Weighted cluster bounds for the ionic Hubbard model on the chain at n = 1

Spin-½ electrons move on an infinite one-dimensional lattice with sites A and B in each cell. Each cell's bonds, with the far end's cell offset in brackets, are A–B, B–A(1). Each site has two bonds.

  H = −Σ_bonds t T_ij + Σ_sites [(U/2) q_i² + ε q_i],

with T_ij = Σ_σ (c†_iσ c_jσ + h.c.) and q_i = n_i − 1. Here t = 1 and U = 1; ε = −0.5 on A; ε = 0.5 on B. There is n = 1 electron per site, and e is the ground-state energy per site. How well do clusters of 2 to 8 sites, and stars, bound e from below?

Bounds are rounded outwards (lower ones down, upper ones up), and levels are rounded down unless marked “about”. Unless stated otherwise, gaps and percentages come from the printed numbers.

Single bonds. Sharing each site's terms equally among its bonds writes H as a sum of two-site operators h.
  2 per cell (1 = A, 2 = B): h = −T_12 + 0.25(q_1² + q_2²) − 0.25 q_1 + 0.25 q_2. Its covalent and two ionic singlets form [[0, −√2, −√2], [−√2, 0, 0], [−√2, 0, 1]]. With N = 0 to 4 electrons the lowest levels are 0.5, 0.25 − 0.25√17 ≥ −0.7808, −1.8137, 0.25 − 0.25√17 ≥ −0.7808 and 0.5.
A bond holds N = 2 on average, and that level lies on the levels' lower convex hull, so e ≥ −1.8137.

Stars. Give each site its own terms and half of each of its bonds. Its neighbours then enter through a single orbital 2, with hopping ½√(Σt²).
  A: Σt² = 2 × 1², so h = −√0.5 T_12 + 0.5 q_1² − 0.5 q_1, with lowest levels 1, 0.5 − 0.5√3 ≥ −0.3661, −1.2470, −0.5√2 ≥ −0.7072 and 0 for N = 0 to 4.
  B: Σt² = 2 × 1², so h = −√0.5 T_12 + 0.5 q_1² + 0.5 q_1, with lowest levels 0, −0.5√2 ≥ −0.7072, −1.2470, 0.5 − 0.5√3 ≥ −0.3661 and 1 for N = 0 to 4.
So e ≥ [−1.2470 − 1.2470]/2 = −1.2470.

Upper bounds come from trial states. Uncorrelated sites, filled at random so as to minimize just the on-site terms, have energy 0. A Hartree–Fock state with no appreciable local spins and about equal densities on equivalent sites gives e ≤ −1.1159. Matrix-product states of bond dimension 16 and 40 give e ≤ −1.1271 and −1.1277. A gap is the distance from a lower bound to −1.1277, relative to the energy 1.1277 gained over the uncorrelated sites.

Anderson's clusters. Averaging a ground state over the lattice's symmetries keeps its energy and gives equivalent terms equal means. So if a cluster operator h has the same total coefficient, for each type of term, as one cell of H − μ Σ q_i, then 2e = ⟨h⟩, which is at least the lowest level λ of h over all sectors of particle number and Sᶻ. Each bound has its own best μ, and a cluster's means refer to a mixture of the lowest states of h with the right density. The table gives the lower bound on e when each total is shared equally, and when the shares are optimized. Sites are named by position, so B1 is site B of cell 1.
row | sites | bonds | largest sector | equal weights | optimized | gap | seconds
(a) | A0 B0 A1 | 2 | 9 | −1.2578 | −1.2578 | 12% | <0.1
(b) | A0 B0 A1 B1 | 3 | 36 | −1.3271 | −1.2426 | 10% | 0.1
(c) | A0 B0 A1 B1 A2 | 4 | 100 | −1.2059 | −1.1708 | 3.8% | 0.1
(d) | A0 B0 A1 B1 A2 B2 | 5 | 400 | −1.2406 | −1.1689 | 3.7% | 0.6
(e) | A0 B0 A1 B1 A2 B2 A3 | 6 | 1225 | −1.1827 | −1.1473 | 1.7% | 1
(f) | A0 B0 A1 B1 A2 B2 A3 B3 | 7 | 4900 | −1.2061 | −1.1467 | 1.7% | 26
With equal weights (b), (d) and (f) each lose to some smaller cluster. Optimized, (c) with 5 sites beats every equal-weight row.

Number the sites as listed, from 1. Row (b) has bonds 12 23 34. Its optimized weights, at μ = 0, round to
  h = −0.53 T_12 − T_23 − 0.47 T_34 + 0.07 q_1² + 0.43 q_3² + 0.45 q_2² + 0.05 q_4² − 0.03 q_1 − 0.47 q_3 + 0.49 q_2 + 0.01 q_4.
With 0, 1, 2, … electrons the lowest levels are about 1.00, −0.68, −2.00, −2.27, −2.485, −2.30, −2.06, −0.72, 1.00. The proved minimum gives e ≥ −2.4853/2 ≥ −1.2427. A separate certificate, not shown, has less rounded coefficients, and its own minimum over all particle numbers gives −1.2426.

Row (c) has bonds 12 23 34 45. Its optimized weights, at μ = −0.13, round to
  h = −0.64(T_12 + T_45)/2 − 1.36(T_23 + T_34)/2 + 0.5 q_3² + 0.5(q_2² + q_4²)/2 + 0.04(q_1 + q_5)/2 − 0.41 q_3 + 0.63(q_2 + q_4)/2.
The levels are about 0.74, −0.78, −1.88, −2.12, −2.332, −2.341, −2.343, −1.88, −1.30, −0.11, 1.26. The proved minimum gives e ≥ −2.3432/2 = −1.1716. A separate certificate with less rounded coefficients gives −1.1708.

Row (d) has bonds 12 23 34 45 56. Its optimized weights, at μ = 0.06, round to
  h = −0.17 T_12 − 0.5 T_23 − 0.67 T_34 − 0.5 T_45 − 0.16 T_56 + 0.02 q_1² + 0.31 q_3² + 0.17 q_5² + 0.17 q_2² + 0.31 q_4² + 0.02 q_6² − 0.01 q_1 − 0.36 q_3 − 0.19 q_5 + 0.15 q_2 + 0.32 q_4 − 0.03 q_6.
The levels are about 1.12, −0.18, −1.27, −1.78, −2.18, −2.27, −2.338, −2.310, −2.26, −1.91, −1.43, −0.38, 0.88. The proved minimum gives e ≥ −2.3380/2 = −1.1690. A separate certificate with less rounded coefficients gives −1.1689.

Row (e) has bonds 12 23 34 45 56 67. In its certificate, at μ = −0.09, h is the sum over rows of the coefficient times the average of the operators.
operators | equal share | mean at equal shares (uncertified) | optimized coefficient, rounded
T_ij, total −2:
  T_12, T_67 | 1/3 | 1.54 | −0.28
  T_23, T_56 | 1/3 | 1.07 | −0.71
  T_34, T_45 | 1/3 | 1.25 | −1.01
q_i² on A, total 0.5:
  q_1², q_7² | 1/2 | 0.46 | −0.01
  q_3², q_5² | 1/2 | 0.47 | 0.51
q_i² on B, total 0.5:
  q_2², q_6² | 2/3 | 0.48 | 0.25
  q_4² | 1/3 | 0.49 | 0.25
q_i on A, total −0.41:
  q_1, q_7 | 1/2 | 0.30 | 0.04
  q_3, q_5 | 1/2 | 0.24 | −0.45
q_i on B, total 0.59:
  q_2, q_6 | 2/3 | −0.26 | 0.29
  q_4 | 1/3 | −0.28 | 0.3
The levels are about 0.82, −0.24, −1.18, −1.73, −2.16, −2.23, −2.295, −2.294, −2.295, −2.09, −1.83, −1.38, −0.86, 0.08, 1.18. The proved minimum gives e ≥ −2.2951/2 ≥ −1.1476. A separate certificate with less rounded coefficients gives −1.1473. Equal weights let ⟨T_12⟩ exceed ⟨T_23⟩ by 0.47, and the optimum brings both to about 1.25.

Reweighting (e) gains 0.0354, or 64% of its gap at equal weights. By the unrounded bounds of separate runs, reweighting only T_ij gives 64% of that gain, only q_i gives 3% and only q_i² gives under 1%. Reweighting all but T_ij gives 5%, all but q_i gives 65% and all but q_i² gives 76%.

The gap 0.0196 of (e) splits among the terms of H by the difference of their uncertified means:
term | coefficient per site | mean in the bound | in the best trial state | part of the gap
T_ij | −1 | 1.24741 | 1.21906 | 0.02835
q_i² on A | 0.25 | 0.48431 | 0.50486 | 0.00514
q_i² on B | 0.25 | 0.49060 | 0.50486 | 0.00357
q_i on A | −0.25 | 0.28720 | 0.32222 | −0.00876
q_i on B | 0.25 | −0.28720 | −0.32222 | −0.00876
These approximate parts add up to 0.01954.

Result: −1.1467 ≤ e ≤ −1.1277, a gap of 1.7%. The lower bound comes from row (f), by a separate certificate that is not shown. The best mean-field energy found, −1.1159, is too high by 0.0118 to 0.0308.